Delsarte–Yudin bounds for 5 pure states on ℂP³ with the Riesz repulsion 1/r²

N = 5 pure states of a system with 4 levels act as classical particles. Unit vectors x and y have the distance r = √(1 − |⟨x,y⟩|²). The energy E sums 1/r² over all 10 pairs, and E₀ is its minimum.

Bounds are rounded outwards (lower ones down, upper ones up). Gaps come from the printed bounds.

With t = |⟨x,y⟩|², a pair has f(t) = 1/(1 − t). The zonal polynomials of ℂP³ are P₁ = (4t − 1)/3, P₂ = (15t² − 10t + 1)/6, P₃ = (56t³ − 63t² + 18t − 1)/10, P₄ = (210t⁴ − 336t³ + 168t² − 28t + 1)/15, … By the addition theorem, each structure factor S_k = 1 + (2/5) Σ_pairs P_k(t) is a sum of squares. For h = Σ c_k P_k,
E = 12.5 c₀ − 2.5 h(1) + Σ_pairs (f − h) + 2.5 Σ_(k≥1) c_k S_k,
so E₀ ≥ 12.5 c₀ − 2.5 h(1) if h ≤ f and c₁, c₂, … ≥ 0.

Where should h touch f? The uniform moments are ⟨t^j⟩ = 1/4, 1/10, … If S₁ to S_m vanished, a particle's 4 partners would have Σ t^j = 5⟨t^j⟩ − 1 = 1/4, −1/2, … up to j = m. Rule m, the Gauss or Radau quadrature for these sums, puts w partners at each root t of a polynomial. As f's derivatives are nonnegative, its Hermite interpolant there is an h ≤ f. Each has c_k ≥ 0, and proves E₀ ≥ 2.5 Σ w f. The last column is the rule's own 1 + Σ w P_(m+1)(t), which no real configuration can make negative. All entries are calculated from the unrounded t and w.
m | polynomial | t (w) | f(t) | lower bound | S_(m+1)
1 | 16t − 1 | 1/16 (4) | 1.067 | 10.66666666 | 1.3
At m = 2, the rule has a root outside (0, 1). Rule 1 has S₃ = 0.96, S₄ = 0.95, S₅ = 1.1, S₆ = 0.94, S₇ = 1.0, and nothing negative up to k = 12, so by duality those degrees add nothing.

The best of 1000 numerical descents has, numerically, the same distances around every particle. Its pairs lie at t = 1/16 (×10), where f = 1.067. Its verified energy gives 10.66666666 ≤ E₀ ≤ 10.66666667. Random positions average 15.000, so the correlation energy (the amount that the upper bound saves) is 4.333. Relative to the correlation energy, the gap is under 10⁻⁵% at degree 1.

This configuration is thus optimal to the accuracy shown. Numerically it has S₁ = 0, S₂ = 1.29, S₃ = 0.957.